Coupled CH₃ tops in cumene

In cumene (SMILES CC(C)c1ccccc1), with the dihedral H–C–C–C near 0°, top 1 is a CH₃ on C and top 2 a CH₃ on C. Let φᵢ be top i's angle from the potential's minimum, right-handed about the bond that points out to it. With pᵢ = −i∂/∂φᵢ, yᵢ = 1 − cos 3φᵢ and sᵢ = sin 3φᵢ, the model on the torus is, in cm⁻¹,

H = 5.33p₁² + 5.33p₂² + 0.01p₁p₂ + 611y₁ + 611y₂ + 82y₁y₂ − 93s₁s₂.

The potential was fitted to MP2/def2-TZVP energies of relaxed structures (rms error 20 cm⁻¹), and the kinetic terms come from the moments of inertia; the rounded numbers define H. Each pᵢ is conserved modulo 3. Let E(σ₁,σ₂) be the lowest level with pᵢ ≡ σᵢ, and bound E(0,0), E(1,0), E(1,1) and E(1,−1) well enough to order them. All claims are about this model, not about experiment.

Bounds, including derived ones and the separated tops' levels, are rounded outwards (lower ones down, upper ones up), unless marked ≈. The percentage comes from the printed numbers.

First separate the tops, using 0.01p₁p₂ ≥ −0.005(p₁² + p₂²), 82y₁y₂ ≥ 0 and −93s₁s₂ ≥ −46.5(s₁² + s₂²). Then H ≥ h₁ + h₂, with h₁ = 5.325p₁² + 611y₁ − 46.5s₁² and h₂ the same for top 2. Plane waves with a bounded tail give their two lowest levels from below: h₁ has 109.814 and 325.745 for σ = 0, and 109.814 and 325.744 for σ = ±1. The sum of the two tops' lowest levels bounds a sector's lowest level. The smaller sum with one top excited, β, bounds its next level.

sector | separable bound | β
(0,0) | 219.628 | 435.559
(1,0) | 219.628 | 435.558
(1,1) | 219.628 | 435.558
(1,−1) | 219.628 | 435.558

Against the upper bound E(0,0) ≤ 236.219960 found below, this is 16.6 too low (7.0% of E(0,0), in 300 ms), whereas the product state closest to the last Ritz vector below gives E(0,0) ≤ 236.76, 0.54 higher. Switching on one coupling at a time (uncertified), 0.01p₁p₂ moves the level by −2.5×10⁻⁵ and leaves a slack of 0.11; 82y₁y₂ moves the level by 0.80 and leaves a slack of 0.80; −93s₁s₂ moves the level by −0.54 and leaves a slack of 16.

In waves with pᵢ = σᵢ + 3kᵢ, the diagonal is the kinetic energy plus 1304, and the elements for a step in (p₁, p₂) are −346.5 for ±(3, 0), −346.5 for ±(0, 3), 43.75 for ±(3, 3) and −2.75 for ±(3, −3). Keep |kᵢ| ≤ M. The Ritz vector's mean and variance, evaluated exactly, go into Temple's inequality with β. In the table it first beats the separable bound at M = 3, where it is 238.79 − 2837.1/(435.559 − 238.79) ≈ 224.4 for E(0,0). Differences between sectors are taken before the levels' bounds are rounded.

M | E(0,0) | E(1,0) − E(0,0) | E(1,1) − E(1,−1) | time
1 | [−3511, 412] | [−4767, 3927] | [−6081, 6079] | 7 ms
2 | [146, 264] | [−120, 119] | [−128, 128] | 10 ms
3 | [224, 239] | [−16, 15] | [−18, 18] | 30 ms
4 | [235.3, 236.4] | [−1.3, 1.1] | [−1.6, 1.6] | 50 ms
5 | [236.186, 236.224] | [−0.050, 0.039] | [−0.07, 0.07] | 60 ms
6 | [236.21925, 236.22002] | [−0.0012, 0.0008] | [−0.0016, 0.0016] | 80 ms
7 | [236.219950, 236.219960] | [−1.2×10⁻⁵, 1.4×10⁻⁵] | [−2.2×10⁻⁵, 2.2×10⁻⁵] | 200 ms
8 | [236.219959, 236.219960] | [3.72×10⁻⁶, 3.93×10⁻⁶] | [−2.0×10⁻⁷, 2.0×10⁻⁷] | 200 ms
9 | [236.219959, 236.219960] | [3.8509×10⁻⁶, 3.8521×10⁻⁶] | [−1.1×10⁻⁹, 1.1×10⁻⁹] | 200 ms
10 | [236.219959, 236.219960] | [3.8516×10⁻⁶, 3.8517×10⁻⁶] | [−4.3×10⁻¹², 4.2×10⁻¹²] | 300 ms
11 | [236.219959, 236.219960] | [3.8516×10⁻⁶, 3.8517×10⁻⁶] | [−5.2×10⁻¹⁴, −2.9×10⁻¹⁴] | 400 ms
12 | [236.219959, 236.219960] | [3.8516×10⁻⁶, 3.8517×10⁻⁶] | [−4.0547×10⁻¹⁴, −4.0502×10⁻¹⁴] | 600 ms
13 | [236.219959, 236.219960] | [3.8516×10⁻⁶, 3.8517×10⁻⁶] | [−4.0525×10⁻¹⁴, −4.0524×10⁻¹⁴] | 600 ms

The sign of E(1,0) − E(0,0) is fixed at M = 8 and the sign of E(1,1) − E(1,−1) is fixed at M = 11. The last row's bounds also put E(1,1) − E(1,0) in [3.8516×10⁻⁶, 3.8517×10⁻⁶], so the order in cumene is E(0,0) < E(1,0) < E(1,1) < E(1,−1). The splitting E(1,0) − E(0,0) is 115.46 to 115.48 kHz. For independent tops the splittings would add; here the mean of E(1,±1) departs from that by an amount in [1.62×10⁻¹³, 1.63×10⁻¹³]. Alone, and uncertified, 0.01p₁p₂ would make E(1,1) − E(1,−1) equal to 4.6×10⁻¹⁵, and −93s₁s₂ to 4.4×10⁻¹⁵.

Gaps and ratios use the printed bounds unless stated. Intermediate decimals and uncertified values are each rounded from full precision. The conclusions use the row M = 13.